Valence bonds for a Heisenberg magnet on the complete bipartite graph of 3 + 3 sites

Site i has spin sᵢ and spin vector Sᵢ (ħ = 1). Enclose the lowest level E₀ of total spin 0, for
  (a) H = 2S₁·S₄ + S₁·S₅ + 3S₁·S₆ + 3S₂·S₄ + 3S₂·S₅ + 2S₂·S₆ + 2S₃·S₄ + S₃·S₅ + 3S₃·S₆, with all spins 1/2
  (b) H = 2S₁·S₄ + 2S₁·S₅ + 2S₁·S₆ + 5S₂·S₄ + 5S₂·S₅ + 5S₂·S₆ + 2S₃·S₄ + 2S₃·S₅ + 2S₃·S₆, with all spins 1/2
  (c) H = 3S₁·S₄ + S₁·S₅ + 3S₁·S₆ + 3S₂·S₄ + S₂·S₅ + 3S₂·S₆ + S₃·S₄ − S₃·S₅ + S₃·S₆, with all spins 1/2

Bounds, including those on percentages, are rounded outwards (lower ones down, upper ones up). Percentages come from the rounded numbers as printed.

(a) Let (i j) be the singlet ↑ᵢ↓ⱼ − ↓ᵢ↑ⱼ. A basis is a = (1 2)(3 4)(5 6), b = (1 6)(2 3)(4 5), c = (1 2)(3 6)(4 5), d = (1 4)(2 3)(5 6), e = (1 6)(2 5)(3 4). The operator Tᵢⱼ = ½ − 2Sᵢ·Sⱼ is 1 minus the swap, and crossed bonds reduce by (1 3)(2 4) = (1 2)(3 4) + (1 4)(2 3). It turns a, b, c, d, e into
  T₁₄: −d, −d, a + b + c + d + e, 2d, a + b + c + d + e
  T₁₅: a + e, b + d, −a − b − d − e, b + d, a + e
  T₁₆: −e, 2b, −b, −b, 2e
  T₂₄: a + d, b + e, −a − b − d − e, a + d, b + e
  T₂₅: −e, −e, a + b + c + d + e, a + b + c + d + e, 2e
  T₂₆: a + e, b + c, b + c, −a − b − c − e, a + e
  T₃₄: 2a, −e, −a, −a, 2e
  T₃₅: a + c, b + e, a + c, −a − b − c − e, b + e
  T₃₆: −c, −c, 2c, a + b + c + d + e, a + b + c + d + e
Here H = 5 + K/2 with K = −2T₁₄ − T₁₅ − 3T₁₆ − 3T₂₄ − 3T₂₅ − 2T₂₆ − 2T₃₄ − T₃₅ − 3T₃₆, and
  Ka = −11a + 2c − d + 3e
  Kb = −13b + c + d + e
  Kc = −14c − d − e
  Kd = −4a − b − 3c − 14d − 3e
  Ke = −8a − 9b − 5c − 5d − 28e

The characteristic polynomial is x⁵ + 80x⁴ + 2474x³ + 37196x² + 272821x + 782340 = (x + 13)(x + 15)(x³ + 52x² + 823x + 4012). At x = −27.08 − u, x³ + 52x² + 823x + 4012 is −(u³ + 29.24u² + 206.6592u + 0.346…), which has no zero for u ≥ 0, and at x = −27.07 it has the other sign, about 1.72. The factor x + 15 vanishes at −15 and x + 13 vanishes at −13. So the lowest root lies between −27.08 and −27.07. Hence −8.54 ≤ E₀ ≤ −8.535. The best single pairing, (1 4)(2 5)(3 6), has −6, so resonance supplies between 29% and 30% of E₀.

(b) Here H = 27/4 + K/2 with K = −2T₁₄ − 2T₁₅ − 2T₁₆ − 5T₂₄ − 5T₂₅ − 5T₂₆ − 2T₃₄ − 2T₃₅ − 2T₃₆, and
  Ka = −18a − 3d
  Kb = −18b − 3c
  Kc = −3b − 18c
  Kd = −3a − 18d
  Ke = −11a − 11b − 4c − 4d − 36e

The characteristic polynomial is x⁵ + 108x⁴ + 4518x³ + 92016x² + 915705x + 3572100 = (x + 15)²(x + 21)²(x + 36). The lowest root is −36. Hence E₀ = −45/4 = −11.25. The best single pairing, (1 4)(2 6)(3 5), has −27/4, so resonance supplies about 40% of E₀. An eigenvector is 2a + 2b + c + d + 3e.

(c) Here H = 15/4 + K/2 with K = −3T₁₄ − T₁₅ − 3T₁₆ − 3T₂₄ − T₂₅ − 3T₂₆ − T₃₄ + T₃₅ − T₃₆, and
  Ka = −8a + 2c
  Kb = −12b − 2c + 2d
  Kc = 2a − 8c
  Kd = −2a + 2b − 12d
  Ke = −8a − 6b − 4c − 4d − 20e

The characteristic polynomial is x⁵ + 60x⁴ + 1384x³ + 15360x² + 82000x + 168000 = (x + 6)(x + 10)²(x + 14)(x + 20). The lowest root is −20. Hence E₀ = −25/4 = −6.25. The best single pairing, (1 6)(2 4)(3 5), has −15/4, so resonance supplies about 40% of E₀. An eigenvector is 2a + 2b + c + d + 3e.